Bounds on the charge gap of cytosine in the Pariser–Parr–Pople model

The molecule is C₄H₅N₃O, with the SMILES NC1=NC(=O)NC=C1. Its eight heavy atoms, numbered in that order, have one π orbital each, and the eight bonds are 1–2–3–4–5, 6–7–8, 2–8 and 4–6. The Hamiltonian is H = −t Σ hᵢⱼ + Σ εᵢnᵢ + U Σ nᵢ↑nᵢ↓ + Σ Vᵢⱼ(nᵢ − zᵢ)(nⱼ − zⱼ), where hᵢⱼ = Σσ (c†ᵢσ cⱼσ + h.c.) hops along a bond. Here t = 2.4 eV and U = 11.26 eV. The site energy εᵢ is −10 eV on nitrogens 1 and 6, −2 eV on nitrogen 3, −4 eV on oxygen 5, and 0 elsewhere. The core charge zᵢ is 2 on atoms 1 and 6, and 1 elsewhere. The geometry is idealized as flat, with bonds of 1.4 Å, regular rings and radial bonds from the rings. The last sum has each pair of atoms once. At r Å apart, Vᵢⱼ is Ohno's form U/√(1 + (Ur/14.4)²) rounded to 0.01 eV, which at the shortest distances gives 7.59 eV at 1.40 Å, 5.25 eV at 2.425 Å and 4.68 eV at 2.80 Å.

E(N) is the lowest energy of this finite lattice model with N π electrons and any spin. We bound Δ = E(11) + E(9) − 2E(10), the model's ionization energy less its electron affinity.

Bounds are rounded outwards (lower ones down, upper ones up). Differences and percentages come from the printed numbers.

The Hückel levels are −11.150, −10.608, −5.402, −3.989, −2.462, 1.076, 2.360 and 4.175 eV, so 10 free electrons close a shell below a gap of 3.538 eV. Atom by atom, the frontier orbitals are (0.04, −0.12, 0.45, 0.21, −0.33, 0.09, −0.50, −0.61) at −2.462 eV and (0.13, −0.60, 0.22, 0.32, −0.15, −0.21, 0.63, −0.08) at 1.076 eV. The interaction alone is least for occupations such as 02121021, 12121021 and 12122021, with 9, 10 and 11 electrons.

energy | N = 9 | N = 10 | N = 11 | second difference
free electrons | −64.760 | −67.222 | −66.146 | 3.538
least interaction energy | −6.93 | 1.44 | 14.26 | 4.45
best determinant found (upper bounds) | −42.015 | −40.549 | −31.067 | 8.016
Lanczos vector (upper bounds) | −42.805 | −41.187 | −31.488 | 8.081

The Lanczos vectors have spins 1/2, 0 and 1/2. To prove Δ > 0, lower bounds on E(9) and E(11) must add up to more than 2×(−41.187) = −82.374 eV. For each N we minimize ⟨H⟩ over moments for which ⟨A†B⟩ is a positive semidefinite matrix and ⟨A†(Σnᵢ − N)⟩ = 0, and verify the dual solution in interval arithmetic. For N = 9 and 11 every multiplet has a member with total Sᶻ = ½, so that is fixed too. Rung 0 draws A and B from 1, cᵢσ, nᵢ, nᵢ↑nᵢ↓, cᵢ↑cᵢ↓ and the spins Sᵢ, and each later rung adds a family, all together with adjoints, spin-rotated images and i ↔ j.

rung | added | most moments | seconds | E(9) ≥ | E(10) ≥ | E(11) ≥ | Δ ≥ | Δ ≤
0 | – | 388 | 0.5 | −47.887 | −45.343 | −34.880 | −0.393 | 16.393
1 | nᵢ↓cᵢ↑ on the 8 atoms | 556 | 0.8 | −45.733 | −43.748 | −33.902 | 2.739 | 13.203
2 | c†c and cc on all 28 pairs (the D, Q and G conditions) | 3496 | 126 | −43.060 | −41.321 | −31.560 | 7.754 | 8.349
3 | Sᶻᵢcⱼ↑ + S⁻ᵢcⱼ↓ on the 8 bonds | 3892 | 146 | −43.058 | −41.319 | −31.560 | 7.756 | 8.345

Rung 1 is the first to prove Δ > 0. By the last, 10 electrons are favoured over both 9 and 11 for every chemical potential between −41.187 + 43.058 = 1.871 and −31.560 + 41.187 = 9.627 eV. From rung 2 on, the interaction provably widens the free gap of 3.538 eV. The last brackets on the three energies are 0.253, 0.132 and 0.072 eV wide, which makes that on Δ 0.589 eV wide, or 7.3% of the trial states' |Δ|.

Rung 1 gives these bounds when it is told less about the sector.

rung 1 with | E(9) ≥ | E(10) ≥ | E(11) ≥ | Δ ≥ | Δ ≤
no condition on Sᶻ | −46.099 | −43.748 | −34.153 | 2.122 | 13.203
only ⟨Σnᵢ⟩ = N | −46.151 | −43.791 | −34.218 | 2.005 | 13.289

These are some of the last rung's uncertified moments, with the trial states' in brackets.

moment | N = 9 | N = 10 | N = 11
⟨n₁⟩ | 1.512 (1.562) | 1.719 (1.722) | 1.868 (1.868)
⟨n₂⟩ | 0.937 (0.916) | 0.876 (0.867) | 0.984 (0.981)
⟨n₃⟩ | 1.206 (1.222) | 1.357 (1.365) | 1.505 (1.515)
⟨n₄⟩ | 0.864 (0.852) | 0.752 (0.738) | 0.716 (0.705)
⟨n₅⟩ | 1.140 (1.106) | 1.660 (1.667) | 1.800 (1.800)
⟨n₆⟩ | 1.360 (1.372) | 1.493 (1.503) | 1.614 (1.621)
⟨n₇⟩ | 0.983 (0.978) | 1.013 (1.010) | 1.315 (1.315)
Σ⟨nᵢ↑nᵢ↓⟩ | 2.112 (2.222) | 3.092 (3.148) | 3.807 (3.839)